A donor in a parabolic wire

The confinement has ω_x = 0.75 and ω_y = 0.75. In effective atomic units and without spin, H = ½p² + (9/32)x² + (9/32)y² − 1/r. Enclose E, the lowest level with L_z = m = 0 and even parity under z → −z, in the 3D continuum.

Bounds, including intermediate ones, are rounded outwards (lower ones down, upper ones up). Gaps and percentages come from the printed numbers.

Expanded, H = H₀ − 1/r with H₀ = ½p² + (9/32)ρ², where ρ² = x² + y². Its transverse frequency is 0.75. Its spectrum in the sector starts at E₀ = 0.75.

Dropping the harmonic terms leaves the Coulomb level n = 1, so E ≥ −1/2. Giving 0.39p² to the attraction puts its level n = 1 at −0.5/0.78. Then H₀ − 0.39p² starts at 0.75·√0.22 ≥ 0.3517. Together, E ≥ −0.2894. From above, the trial function e^(−λr) with nℓ = 1s has ⟨H⟩ = 0.5λ² − λ + 0.5625/λ², and λ = 1.4 gives E ≤ −0.1330.

To prove E ≥ ε, show that H − ε has no negative eigenvalue. For a share t of the kinetic energy, write H − ε = [t(p² + λ²)/2 − 1/r] + W. The bracket is diagonal in the Sturmians, which are Coulomb functions with the common exponent λ and ⟨1/r⟩ = 1. Its entries are tλn − 1, with n = radial nodes + ℓ + 1, so only the first few are negative. If W ≥ 0, then W ≥ WP(PWP)⁻¹PW for any projector P (Aronszajn), and with P on a few Sturmians that leaves a finite matrix. For one function φ, with w = ⟨s, Wφ⟩ on each Sturmian s, the determinant changes sign, so that one negative eigenvalue is lifted, if ⟨φ, Wφ⟩ + Σw²/(tλn − 1) < 0. Sturmians left out of a table have w = 0.

Take t = 0.6, λ = 1.5 and ε = −0.209. Then H₀ − 0.3p² starts at 0.75·√0.4 ≥ 0.47434. That is at least ε + tλ²/2 = 0.466, so W ≥ 0. For the single Sturmian φ with nℓ = 1s,
  Wφ = [0.6/r − 0.916 + (9/32)ρ²]φ.
The table has each operator's element between s and φ at λ = 1. By scaling, w is their sum with the weights −0.916/1.5 ≈ −0.61067 and 0.28125/1.5³ ≈ 0.083333, plus 0.6 for s = φ.
s (nℓ) | overlap | ρ² | w | tλn − 1 | w²/(tλn − 1)
1s | 1 | 2 | 0.1560 | −0.1 | −0.2434
2s | −√2/2 | −3√2 | 0.07826 | 0.8 | 0.007656
3s | 0 | 2√3 | 0.2887 | 1.7 | 0.04903
3d | 0 | −√6 | −0.2041 | 1.7 | 0.02450
4s | 0 | −1 | −0.08333 | 2.6 | 0.002671
4d | 0 | 1 | 0.08333 | 2.6 | 0.002671
The last column and ⟨φ, Wφ⟩ = 0.1560 add up to −8.7e-4 < 0. That lifts the bracket's only negative entry, so E ≥ −0.209.

A mixture φ = Σ c·s does better, at t = 0.45, λ = 1.8 and ε = −0.193. Then H₀ − 0.225p² starts at 0.75·√0.55 ≥ 0.55621. That covers ε + tλ²/2 = 0.536. With ⟨X⟩ for ⟨s, Xφ⟩ at λ = 1.8,
  w = ⟨s, Wφ⟩ = 0.99·n·c − 1.427⟨1⟩ + 0.28125⟨ρ²⟩.
s (nℓ) | c | ⟨1⟩ | ⟨ρ²⟩ | w | tλn − 1 | w²/(tλn − 1)
1s | 20 | 12.682 | 8.7546 | 4.165 | −0.19 | −91.30
2s | −4 | −11.621 | −19.307 | 3.233 | 0.62 | 16.86
3s | −1 | 1.05499 | 15.0075 | −0.2546 | 1.43 | 0.045
3d | 1 | 1.667 | −8.486 | −1.795 | 1.43 | 2.253
4s | 0 | 0.9623 | −0.8523 | −1.613 | 2.24 | 1.162
4d | 0 | −0.6804 | 0.5942 | 1.138 | 2.24 | 0.58
5s | 0 | 0 | −4.083 | −1.148 | 3.05 | 0.43
5d | 0 | 0 | 3.764 | 1.059 | 3.05 | 0.37
5g | 0 | 0 | −3.012 | −0.8471 | 3.05 | 0.24
6s | 0 | 0 | 1.384 | 0.3893 | 3.86 | 0.039
6d | 0 | 0 | −1.3656 | −0.3841 | 3.86 | 0.038
6g | 0 | 0 | 0.9525 | 0.2679 | 3.86 | 0.019
Here Σ cw = 68.83 and the last column sums to −69.26. Their total is negative, so E ≥ −0.193.

Now P takes all Sturmians with n ≤ N. The upper bound is Rayleigh–Ritz's in the same shells, with its own λ, and both are checked in interval arithmetic.
N | functions | λ | t | lower | upper | gap/binding | seconds, given λ
1 | 1 | 1.6 | 0.55 | −0.205 | −0.133 | 0.077 | 0.008
2 | 2 | 2.1 | 0.36 | −0.197 | −0.162 | 0.037 | 0.008
3 | 4 | 1.7 | 0.497 | −0.1882 | −0.1820 | 0.0066 | 0.009
5 | 9 | 2 | 0.386 | −0.18587 | −0.18509 | 8.3e-4 | 0.01
7 | 16 | 2 | 0.38 | −0.185389 | −0.185339 | 5.3e-5 | 0.009
10 | 30 | 2 | 0.386 | −0.1853586 | −0.18535644 | 2.3e-6 | 0.01
14 | 56 | 3 | 0.19 | −0.185357280 | −0.185357236 | 4.7e-8 | 0.01
The binding energy obeys 0.935357236 ≤ E₀ − E ≤ 0.935357280, and relative gaps use its lower end. The earlier lower bounds fall short of the best upper one by 34% (free atom), 11% (shared kinetic energy), 2.5% (one-function projection) and 0.82% (mixture).

Perturbation theory from −1/2 adds 0.5625 at first order, and −1161/1024 (ℓ = 0) and −135/512 (ℓ = 2) at second order. Its total, −1.33, is below the best lower bound by 122% of the binding energy.

Keeping only the lowest angular momenta, at N = 7 and the same λ, with t searched afresh:
max ℓ | its weight in ψ at N = 14 (uncertified) | lower | upper
0 | 0.9864 | −0.1902 | −0.167
2 | 0.0131 | −0.18568 | −0.18438
4 | 4.5e-4 | −0.185406 | −0.185276

The best Ritz function's moments (uncertified), with the first trial's in brackets, are ⟨1/r⟩ ≈ 1.31 (1.40), ⟨ρ²⟩ ≈ 0.831 (1.02) and ⟨z²⟩ ≈ 0.657 (0.510).

Varying a factor on the confining frequencies:
factor | E₀ | binding at least | at most
0.3 | 0.225 | 0.68122 | 0.68123
0.7 | 0.525 | 0.84263 | 0.84264
1 | 0.75 | 0.93535 | 0.93536
1.4 | 1.05 | 1.03806 | 1.03809

The sector's lowest level of H + gρ² is concave in g, and its slope is the mean ⟨ρ²⟩. So the chords between lower bounds at ±g and E ≤ −0.185357236 enclose that mean.
g | lower at g | lower at −g | mean ≥ | ≤
0.08 | −0.121770816 | −0.255434853 | 0.794 | 0.876
0.008 | −0.178742179 | −0.192036221 | 0.8268 | 0.8349
0.0008 | −0.184692933 | −0.186022266 | 0.83037 | 0.83129